Building a superpotential for an attractive power law, one function at a time

In the continuum in three dimensions, H = −∇² + V(r) (ħ = 1, mass ½), with V(r) = −1/√r. Bound the lowest level E with ℓ = 3 and with ℓ = 6 by factorizing H. Errors are relative to the binding energy.

Bounds are rounded outwards (lower ones down, upper ones up); bounds on L may have an extra margin. Errors come from the printed numbers, unless stated otherwise.

For ℓ = 3 and any φ(r), let A = d/dr − 4/r + φ. On reduced radial functions H = A†A + L, where L = V + φ′ + 8φ/r − φ², so E ≥ inf L (Barta), as A†A ≥ 0. If the solution of Au = 0 has a finite norm and energy, it gives the upper bound ⟨L⟩. Maximizing inf L is a convex problem. Of 28 candidate terms, each step adds the one that does best and can be rounded and proved in interval arithmetic, with near ties going to the shorter formula. A few of the others, picked by rank, are compared with it, using unrounded and uncertified optima. The tables give each step's bounds, L at a few radii, and the time to round and prove the lower bound. Errors are measured from the middle of the node count's interval.

1. Alone, a constant leaves an error of 2.0%. Using 1/(50 + r) instead would make it 2.1 times as large, and using 1/r^(1/4) instead would make it 2.1 times as large. With φ = 0.25, L = 2/r − 1/√r − 0.0625 ≥ −0.1876, tightest at r ≈ 16. Here u = r⁴ exp(−0.25r).
2. Adding 1/(10 + r) removes 97% of the error. That gain would be 99% as large with r/√(400 + r²), 94% with r e^(−0.0004r²) and under 1% with 1/r. With φ = 0.333 − 2.324/(10 + r), L = 2.664/r − 1/√r − 0.110889 − 18.592/(r(10 + r)) + 1.547784/(10 + r) − 3.076976/(10 + r)² ≥ −0.18413, tightest at r ≈ 6.6 and 18. Here u = r⁴ (10 + r)^(2.324) exp(−0.333r).
3. Adding e^(−0.1r) removes 95% of the error. That gain would be 99.7% as large with r e^(−0.05r), 82% with 1/(50 + r) and 9.9% with 1/r^(1/4). With φ = 0.3578 − 3.3265/(10 + r) + 0.069e^(−0.1r), L = 2.8624/r − 1/√r − 0.12802084 + 0.552e^(−0.1r)/r − 0.0562764e^(−0.1r) − 0.004761e^(−0.2r) − 26.612/(r(10 + r)) + 2.3804434/(10 + r) + 0.459057e^(−0.1r)/(10 + r) − 7.73910225/(10 + r)² ≥ −0.1840116, tightest at r ≈ 17 and 32.
4. Adding r/√(100 + r²) removes 51% of the error. That gain would be 97% as large with r/(400 + r²). With φ = 0.361 − 3.29/(10 + r) + 0.06319e^(−0.1r) − 0.004065r/√(100 + r²), φ′ = 3.29/(10 + r)² − 0.006319e^(−0.1r) − 0.4065/(100 + r²)^(3/2) and L ≥ −0.1840083, tightest at r ≈ 9.0, 16 and 28.

A validated node count gives −0.184005131 < E < −0.184005130.
step | lower | error | upper | error | L(7) | L(12) | L(17) | L(23) | L(30) | time
1 | −0.1876 | 2.0% | −0.18362 | 0.21% | −0.1548 | −0.1845 | −0.1874 | −0.1841 | −0.1784 | 20 ms
2 | −0.18413 | 0.068% | −0.1840039 | 0.00067% | −0.18412 | −0.18399 | −0.18412 | −0.18400 | −0.18339 | 30 ms
3 | −0.1840116 | 0.0035% | −0.1840051273 | 1.7×10⁻⁶% | −0.1840054 | −0.1839959 | −0.1840115 | −0.1840061 | −0.1840104 | 80 ms
4 | −0.1840083 | 0.0017% | −0.1840051255 | 2.7×10⁻⁶% | −0.1839686 | −0.1840059 | −0.1840081 | −0.1840064 | −0.1840075 | 0.1 s

Refitting without one term multiplies the final unrounded error by 510 (a constant), 74 (1/(10 + r)), 14 (e^(−0.1r)) and 2.0 (r/√(100 + r²)). At step 4 the dual optimum (uncertified), the lowest-energy distribution that these terms can't rule out, puts probabilities 0.14, 0.65 and 0.21 at r ≈ 9.19, 16.7 and 27.1. Its ⟨r⟩ ≈ 17.8 and ⟨V⟩ ≈ −0.246 compare with the true 17.8 and −0.245.

For ℓ = 6, L = V + φ′ + 14φ/r − φ².

1. Alone, a constant leaves an error of 1.1%. Using 1/(100 + r) instead would make it 2.1 times as large, and using 1/r^(1/4) instead would make it 2.1 times as large. With φ = 0.21, L = 2.94/r − 1/√r − 0.0441 ≥ −0.1292, tightest at r ≈ 35. Here u = r⁷ exp(−0.21r).
2. Adding r/√(2500 + r²) removes 97% of the error. That gain would be 99% as large with 1/(20 + r). With φ = 0.138 + 0.1194r/√(2500 + r²), L = 1.932/r − 1/√r − 0.019044 + 1.791/√(2500 + r²) − 0.0329544r/√(2500 + r²) − 0.01425636r²/(2500 + r²) − 0.1194r²/(2500 + r²)^(3/2) ≥ −0.127778, tightest at r ≈ 29 and 47. Here u = r⁷ exp(−0.138r − 0.1194√(2500 + r²)).
3. Adding 1/(20 + r) removes 58% of the error. That gain would be 94% as large with r/√(100 + r²). With φ = 0.22 + 0.05r/√(2500 + r²) − 2.337/(20 + r), L = 3.08/r − 1/√r − 0.0484 − 32.718/(r(20 + r)) + 1.02828/(20 + r) + 0.75/√(2500 + r²) − 0.022r/√(2500 + r²) − 3.124569/(20 + r)² + 0.2337r/((20 + r)√(2500 + r²)) − 0.0025r²/(2500 + r²) − 0.05r²/(2500 + r²)^(3/2) ≥ −0.127754, tightest at r ≈ 25 and 41.

A validated node count gives −0.127736499 < E < −0.127736498.
step | lower | error | upper | error | L(20) | L(27) | L(35) | L(45) | L(60) | time
1 | −0.1292 | 1.1% | −0.12756 | 0.14% | −0.1207 | −0.1277 | −0.1291 | −0.1278 | −0.1242 | 8 ms
2 | −0.127778 | 0.032% | −0.12773586 | 0.00050% | −0.127304 | −0.127772 | −0.127760 | −0.127777 | −0.127644 | 50 ms
3 | −0.127754 | 0.014% | −0.127736398 | 0.000079% | −0.127697 | −0.127750 | −0.127747 | −0.127746 | −0.127524 | 80 ms

At step 3 the dual optimum (uncertified), the lowest-energy distribution that these terms can't rule out, puts probabilities 0.293 and 0.707 at r ≈ 24.5 and 40.6. Its ⟨r⟩ ≈ 35.9 and ⟨V⟩ ≈ −0.170 compare with the true 36.0 and −0.170.

These factorizations alone put the excitation energy between 0.056251 and 0.056272.